A lower bound worked in full for mercaptophosphaethyne (HSCP), (4e, 3o)

The model geometry is planar Cs, with these bond lengths in Å: C–P 1.55; C–S 1.68; S–H 1.33. Angles: P–C–S 180°, H–S–C 100°. H is the Coulomb Hamiltonian of 4 electrons in the 3 natural orbitals of a ¹A′ CASSCF/cc-pVDZ solution, with 17 inner orbitals (15 a′, 2 a″) kept full.

Orbitals (Cs labels; main atomic weights):
1 (a″): S 3pπ
2 (a″): π(C–P); P 3p 55%, C 2p 43%
3 (a″): π*(C–P); C 2p 49%, P 3p 44%

With E_pq = Σ_σ a†_pσ a_qσ, and leaving out the constant energy of the nuclei and inner orbitals, H = Σ h_pq E_pq + ½ Σ (pq|rs)(E_pq E_rs − δ_qr E_ps). The integrals below, rounded to whole millihartrees (mEh), define this finite model, whose lower bounds say nothing about the continuum. Those not related to them by permutation symmetry are zero.
h₁₁ = −1313, h₂₂ = −1200, h₃₃ = −972, h₁₂ = 81, h₁₃ = 28, h₂₃ = −140
(11|11) = 454, (22|22) = 399, (33|33) = 403, (11|22) = 220, (11|33) = 242, (22|33) = 387
(12|12) = 10, (13|13) = 25, (23|23) = 112
(11|12) = 8, (11|13) = 41, (11|23) = 67, (12|13) = 14, (12|22) = −24, (12|23) = −21, (12|33) = −26, (13|22) = −44, (13|23) = −10, (13|33) = −44, (22|23) = 24, (23|33) = 42

Enclose its lowest singlet energy E by a trial state and a certificate short enough to check.

Energy bounds are rounded outwards (lower ones down, upper ones up), and floors on eigenvalues are rounded down. Gaps come from the printed energies.

The determinant Φ with occupations |220⟩ has E₀ = 2h₁₁ + 2h₂₂ + (11|11) + (22|22) + 4(11|22) − 2(12|12) = −3313. These orthogonal functions have its spin:
E₃₂²Φ/2, with coupling to Φ (23|23) = 112, lies −2h₂₂ + 2h₃₃ − (22|22) + (33|33) − 4(11|22) + 4(11|33) + 2(12|12) − 2(13|13) = 518 above it
E₃₁²Φ/2, with coupling to Φ (13|13) = 25, lies −2h₁₁ + 2h₃₃ − (11|11) + (33|33) − 4(11|22) + 4(22|33) + 2(12|12) − 2(23|23) = 1095 above it
On Φ and these, H − E₀ has the lower triangle [0; 112, 518; 25, 10, 1095]. The coefficients 1, −0.21, −0.02 give E ≤ −3313 − 24.6742/1.0445 ≤ −3336.62. Full CI, which is numerically exact, gives E ≤ −3336.632, so the correlation energy E₀ − E is 23.632 mEh.

On 4 electrons, H is a sum over pairs of K = (h + h′)/3 + v, where h and h′ act on the pair's two electrons and v is their repulsion. A singlet has on average 3 singlet and 3 triplet pairs. Each costs at least K's lowest eigenvalue for its spin (the D condition). The normalized pair 11 has 2×(−1313)/3 + 454 = −421.3, and 12 has (−1313 − 1200)/3 + 220 ± 10. Here are K's blocks, as rounded lower triangles, each with a floor on its eigenvalues that was proved by exact elimination.
Singlet 11, 12, 13, 22, 23, 33: [−421.3; 49.5, −607.7; 71.2, 34.3, −494.7; 10.0, 4.2, −29.7, −401.0; 19.8, −55.7, −9.0, −32.1, −225.0; 25.0, −14.1, −49.0, 112.0, −6.6, −245.0] ≥ −631.2
Triplet 12, 13, 23: [−627.7; 6.3, −544.7; 13.7, 11.0, −449.0] ≥ −629.1
So E ≥ −3×631.2 − 3×629.1 = −3780.9, a gap of 1880% of the correlation energy.

Holes give the Q condition. The full shell has the Fock elements F₁₁ = −1313 + 454 + 2×220 − 10 + 2×242 − 25 = 30, F₂₂ = −1200 + 399 + 2×220 − 10 + 2×387 − 112 = 291, F₃₃ = −972 + 403 + 2×242 − 25 + 2×387 − 112 = 552, F₁₂ = 23, F₁₃ = −42 and F₂₃ = 46, and the energy tr(h + F) = −2612. Its 2 holes have −F for h and the same repulsion, and form one singlet pair.
Singlet 11, 12, 13, 22, 23, 33: [394.00; −21.21, −91.00; 117.38, 35.00, −315.00; 10.00, −66.47, −29.70, −183.00; 19.80, −23.00, −59.00, −31.11, −344.00; 25.00, −14.14, −2.83, 112.00, −5.66, −701.00] ≥ −724.64
So E ≥ −2612 − 724.64 = −3336.64, which is exact but for rounding, since any state of one pair is allowed.